Moment hierarchy for a compass–Heisenberg-type model on the rhombus-decorated honeycomb lattice, J = 0.5

Spins 1/2 with Pauli matrices σ = (X, Y, Z) sit on the infinite honeycomb lattice with every bond replaced by two paths of two bonds. Its 2D cell has eight sites (A1, A2, B1 to B6), and B1(0,1) is B1 shifted by (0,1) cells. Each cell's twelve bonds are equivalent, with K = 1: x-bonds A1–B2, A1–B3, A1–B4, A2–B1(0,1), A2–B5, A2–B6; y-bonds A1–B1, A1–B5, A1–B6(−1,0), A2–B2, A2–B3(1,0), A2–B4(0,1).
H = Σ K σᵞᵢσᵞⱼ + J Σ σᵢ·σⱼ counts each bond once, with J = 0.5. Here γ is the bond's own axis. Bound the ground-state energy per site, e.

Bounds and proved ranges are rounded outwards (lower ends down, upper ends up). Gaps and percentages come from the printed numbers.

Let k be the mean of ⟨σᵞσᵞ⟩ over the bonds and c that of ⟨σ·σ⟩ over the bonds. Then e = 1.5 k + 0.75 c. A symmetry that permutes the bonds' axes permutes X, Y and Z with them, by a rotation that includes time reversal if the permutation is odd. One bond is diagonal in Bell states, with levels −2.5, −0.5, 1.5, 1.5. Term by term, e ≥ −(3/2) × 2.5 = −3.7500.

Any state bounds e from above. These repeat a unit along the given cell vectors, perhaps with commuting or disjoint gates on top, so that interval arithmetic can evaluate them on the infinite lattice.
optimized unit | repeated by | e ≤
eight unentangled spins | (1,0) (0,1) | −1.5 + 10⁻⁶
eight spins with 12 commuting gates exp(−iθSᶻSᶻ), one a bond, in local axes | (1,0) (0,1) | −1.7728
one 16-site cluster | (1,0) (1,−2) | −1.7402
one 16-site cluster joined by three 4-site gates | (1,0) (1,−2) | −1.7867

The matrix ⟨P†Q⟩ over any list of operators is positive semidefinite in every state. A ground state averaged over symmetries keeps its energy, so entries can be equated under translations and 24 point operations, and many vanish or coincide by spin symmetries and time reversal. Optimizing over the remaining entries, or moments, is a semidefinite program, whose dual certificate is verified in interval arithmetic. Lists are centred on A1 and B1, with 1 included, and reach is the sum of an operator's sites' distances from the centre, in bonds. For example, with A1, B2, B1, B3 as sites 0 to 3, the matrix's real part includes
P \ Q | X₀ | X₁ | X₂ | iZ₀Y₂ | iZ₀Y₃
X₀ | 1 | k | ⟨X₀X₂⟩ | k | ⟨X₀X₂⟩
X₁ | k | 1 | ⟨X₁X₂⟩ | 0 | 0
X₂ | ⟨X₀X₂⟩ | ⟨X₁X₂⟩ | 1 | −⟨Z₀Z₂⟩ | 0
iZ₀Y₂ | k | 0 | −⟨Z₀Z₂⟩ | 1 | ⟨X₁X₂⟩
iZ₀Y₃ | ⟨X₀X₂⟩ | 0 | 0 | ⟨X₁X₂⟩ | 1

rung | operators added (how many at each centre) | moments | e ≥ | relative gap to −1.7867 | uncertified k, c | seconds
1 | X, Y, Z to reach 1 (21+9); H's own bond strings to reach 1 (18+6) | 12 | −1.9458 | 8.9% | −0.59, −1.42 | <0.1
2 | X, Y, Z to reach 4 (84+96); H's own bond strings to reach 5 (72+60) | 247 | −1.9458 | 8.9% | −0.59, −1.42 | 0.2
3 | other Pauli strings on bonds to reach 3 (72+72) | 322 | −1.8986 | 6.3% | −0.58, −1.38 | 0.3
4 | products of spins two steps apart to reach 2 (162+90) | 868 | −1.8274 | 2.3% | −0.57, −1.29 | 1
5 | three-spin products to reach 2 (405+27) | 1237 | −1.8209 | 1.9% | −0.57, −1.29 | 3
6 | H's own bond strings to reach 7 (108+108); other Pauli strings on bonds to reach 5 (144+120); products of spins two steps apart to reach 4 (378+306); three-spin products to reach 4 (648+324) | 4459 | −1.8126 | 1.4% | −0.57, −1.29 | 39
Three-spin products live on connected triples.

Starting from rung 5's −1.8209, each group of operators is either dropped or extended by one shell, and the extensions' gains were used to choose rung 6:
operators | e ≥ if dropped | next reach (how many) | moments | e ≥ if extended
X, Y, Z | −1.8348 | 5 (156+120) | 1948 | −1.8197
H's own bond strings | −1.8222 | 7 (108+108) | 1603 | −1.8201
other Pauli strings on bonds | −1.8262 | 5 (144+120) | 1565 | −1.8190
products of spins two steps apart | −1.8370 | 4 (378+306) | 2604 | −1.8164
three-spin products | −1.8274 | 3 (567+297) | 1657 | −1.8173
Dropping products of spins two steps apart costs most, 0.0161 or 47% of that rung's gap. Of the extensions that were run, that of products of spins two steps apart gains most, 0.0045 or 13% of that rung's gap.

Rung 6 raises the −3.7500 found by hand to −1.8126, with a separate certificate that isn't printed. So −1.8126 ≤ e ≤ −1.7867, which is 0.2867 to 0.3126 below the unentangled state's −1.5. Diagonalizing 16 sites with periods (1,0) (1,−2) gives an uncertified −1.8214, which the lower bound rules out for the infinite lattice. Minimizing and maximizing a mean under rung 5 and e ≤ −1.7867 bounds it too.
symmetry-averaged mean | rung 6, uncertified | best trial state | proved range
k | −0.565 | −0.553 | −0.587 to −0.534
c | −1.286 | −1.276 | −1.314 to −1.209

At other values of J, rung 5 and a state with commuting gates, its repeating unit and angles chosen afresh for each row, give these bounds, beside the rung's uncertified means:
J | e ≥ | e ≤ | relative gap | k | c
−0.1 | −0.8855 | −0.8565 | 3.4% | −0.58 | 0.05
0.1 | −1.0613 | −1.0250 | 3.5% | −0.59 | −1.21
0.3 | −1.4361 | −1.3954 | 2.9% | −0.58 | −1.27
0.7 | −2.2090 | −2.1529 | 2.6% | −0.56 | −1.30
0.9 | −2.5988 | −2.5343 | 2.5% | −0.56 | −1.30
1.3 | −3.3811 | −3.2992 | 2.5% | −0.56 | −1.31